Sums of squares for a spin-½ chain with XIX, XZ, X and Z terms

Each site n ∈ ℤ has a spin ½, with Pauli matrices Xₙ, Yₙ, Zₙ, and

H = Σₙ [XₙXₙ₊₂ − 0.5 XₙZₙ₊₁ + 1.5 Xₙ − 0.25 Zₙ].

Bound the ground-state energy per site, e, by writing H as a constant plus squares.

Bounds are rounded outwards (lower ones down, upper ones up), but values after ≈ are rounded to the nearest. Gaps come from the printed numbers.

Term by term, e ≥ −3.25. Anticommuting terms do better: (X₁X₃ − 0.25Z₁)² = 1.0625 and (−0.5X₁Z₂ + 1.5X₂)² = 2.5, so e ≥ −√1.0625 − √2.5 ≥ −2.612.

A square A†A has a nonnegative mean, and a Pauli string's lies in [−1, 1]. Write ≃ for equality once summed over translates.
A = 9 + 6X₃ − 2Z₃ − 4X₂Z₃ + 8X₁X₃ has A†A = 201 + 96X₁ + 16X₂ + 108X₃ − 36Z₃ − 72X₂Z₃ + 144X₁X₃ ≃ 201 + 220X₁ − 36Z₁ − 72X₁Z₂ + 144X₁X₃.
The summand of H is then ≃ (3/440) A†A − 603/440 − (1/220) Z₁ − (1/110) X₁Z₂ + (1/55) X₁X₃, so e ≥ −603/440 − 1/220 − 1/110 − 1/55 = −617/440 ≈ −1.4023.

A better choice:
B = 1 + X₁ + X₃ + X₁X₃ has B†B = 4 + 4X₁ + 4X₃ + 4X₁X₃ ≃ 4 + 8X₁ + 4X₁X₃.
C = 3 + X₃ − Z₃ − 2X₂Z₃ + 2X₁X₃ has C†C = 19 + 4X₁ + 4X₂ + 6X₃ − 6Z₃ − 12X₂Z₃ + 12X₁X₃ ≃ 19 + 14X₁ − 6Z₁ − 12X₁Z₂ + 12X₁X₃.
The summand of H is then ≃ (11/96) B†B + (1/24) C†C − 5/4 + (1/24) X₁X₃, so e ≥ −5/4 − 1/24 = −31/24 ≈ −1.2917.

A better choice:
D = 8 + 7X₁ + 5X₃ − 2Z₃ + 3X₂Z₃ + 11X₁X₃ + X₁X₂X₃ + 7iX₁X₂Y₃ has D†D = 322 + 222X₁ + 10X₂ + 234X₃ − 46Z₃ + 10X₁X₂ + 14X₂X₃ − 106X₂Z₃ + 288X₁X₃ − 28X₁Z₃ − 12X₁X₂X₃ − 28X₁X₂Z₃ ≃ 322 + 466X₁ − 46Z₁ + 24X₁X₂ − 106X₁Z₂ + 288X₁X₃ − 28X₁Z₃ − 12X₁X₂X₃ − 28X₁X₂Z₃.
E = 7 + 4X₃ − 4Z₃ − 3X₁X₂ − 9X₂Z₃ − 4iX₁Y₃ − 5X₁X₂X₃ − 8iX₁X₂Y₃ has E†E = 276 + 136X₂ + 86X₃ − 136Z₃ − 82X₁X₂ − 166X₂Z₃ + 176X₁X₃ + 86X₁Z₃ + 42X₁X₂X₃ + 88X₁X₂Z₃ ≃ 276 + 222X₁ − 136Z₁ − 82X₁X₂ − 166X₁Z₂ + 176X₁X₃ + 86X₁Z₃ + 42X₁X₂X₃ + 88X₁X₂Z₃.
The summand of H is then ≃ 0.00279 D†D + 0.00089 E†E − 1.14402 + 0.00228 X₁ − 0.00062 Z₁ + 0.00602 X₁X₂ − 0.05652 X₁Z₂ + 0.03984 X₁X₃ + 0.00158 X₁Z₃ − 0.0039 X₁X₂X₃ − 0.0002 X₁X₂Z₃, so e ≥ −1.25498, after subtracting the sizes of the leftover strings.

Matrix-product states of bond dimension χ give e ≤ −1.1289 (χ = 2) and −1.1294 (χ = 4 to 32). From its unrounded means, the best has ⟨D†D⟩ = 17.03 and ⟨E†E⟩ = 20. With their weights these contribute 0.048 + 0.018 = 0.066 to its excess of about 0.126 over −1.25498, and the leftover strings the rest. The best product state found has −1.12215, which puts the correlation energy at about 0.00725. Gaps to −1.1294 below are fractions of that.

A semidefinite program finds the best squares built from all strings, of limited length, in a window of sites, with leftover terms of H bounded by their size:

most factors | most sites spanned | window | strings | e ≥ | gap | time
1 | 1 | 4 | 13 | −1.727 | 82× | 0.02 s
1 | 1 | 12 | 37 | −1.727 | 82× | 0.03 s
2 | 2 | 4 | 40 | −1.292 | 22× | 0.04 s
2 | 2 | 10 | 112 | −1.288 | 22× | 0.4 s
2 | 3 | 6 | 100 | −1.14301 | 188% | 0.3 s
3 | 3 | 4 | 112 | −1.179 | 684% | 0.2 s
3 | 3 | 6 | 208 | −1.1393 | 137% | 3 s
2 | 3 | 10 | 184 | −1.13711 | 106% | 3 s

So −1.13711 ≤ e ≤ −1.1294. The lower bound comes from the row (2, 3, 10), by a separate certificate that is not printed. The row (2, 3, 6) falls from −1.14301 to −1.147 when the squares may not use XₙXₙ₊₁ anywhere, −1.146 without Xₙ, −1.145 without XₙYₙ₊₁, −1.145 without XₙXₙ₊₂, −1.145 without Yₙ, −1.145 without XₙZₙ₊₁, −1.144 without Zₙ and −1.144 without the identity. Other strings, which it uses no more than these, were not tested.

uncertified mean | best row's optimum | trial state
XₙXₙ₊₂ | −0.731 | −0.756
XₙZₙ₊₁ | 0.401 | 0.349
Xₙ | −0.122 | −0.112
Zₙ | 0.089 | 0.129
XₙXₙ₊₁ | 0.003 | 0.001
XₙZₙ₊₂ | −0.061 | −0.090
XₙXₙ₊₁Xₙ₊₂ | 0.117 | 0.109
XₙXₙ₊₁Zₙ₊₂ | −0.256 | −0.225